Ground state of 3 logarithmic charges on the half-line x > −6 beside 2 fixed charges

3 classical unit charges move on the half-line x > −6, with the pair energy −ln|x − x′|. Each also has the energy U(x) = x − 2 ln|x + 6| − 2 ln|x|, from a uniform field, a charge 2 fixed at −6 and a charge 2 fixed at 0. Find the lowest energy E₀, and how many charges lie on each side of 0.

Bounds, including the cost of any other n, are rounded outwards (lower ones down, upper ones up). Gaps come from the printed bounds.

With the order fixed, and the number n of charges left of 0, every term is convex, so the energy lies above its tangent plane and a stationary point is that sector's minimum. Following Stieltjes, let y = Π(x − x_i). The force on x_i from the other mobile charges is y″/(2y′), and must equal U′ = 1 − 2/(x + 6) − 2/x. So (x² + 6x)y″ + (−2x² − 4x + 24)y′ vanishes at all 3 zeros of y, and is a multiple of y. The leading power fixes the factor as −6x + λ, with λ still free.

Moving −6xy to the left leaves a tridiagonal eigenvalue problem for λ:
1 ↦ 6x
x ↦ 4x² − 4x + 24
x² ↦ 2x³ − 6x² + 60x
x³ ↦ −6x³ + 108x²
The leading minors of λ minus this matrix, by the three-term recursion, are
λ
λ² + 4λ − 144
λ³ + 10λ² − 360λ − 864
λ⁴ + 16λ³ − 516λ² − 3888λ + 25920

The last has 4 real roots. Each gives a y with a different n, as isolating its zeros in interval arithmetic shows, so every sector is covered. Σx and E use the unrounded zeros.
λ | Σx | zeros | n | E, at least
−28.245 | 11.122 | 1.387, 3.337, 6.399 | 0 | −12.5551
−10.949 | 2.475 | −4.797, 2.126, 5.145 | 1 | −20.1649
4.478 | −5.239 | −5.115, −3.792, 3.668 | 2 | −24.1082
18.716 | −12.358 | −5.28, −4.272, −2.806 | 3 | −24.709349
Each sector attains its E, so −24.709349 ≤ E₀ ≤ −24.709348, with n = 3. Any other n costs at least 0.60 more. For n = 3, y ≈ x³ + 12.36x² + 49.36x + 63.30.

Cluster bounds, for comparison. Averaging over all subsets of m charges, E is 6/(m(m − 1)) times the mean energy of a subset in the weaker field tU, with t = (m − 1)/2. The same equation gives a subset's minimum. The last column is the gap per pair, relative to the unit coupling.
m | t | best positions | minimum | factor | lower bound | gap
2 | 1/2 | −5.15, −3.078 | −8.51554 | 3 | −25.547 | 28%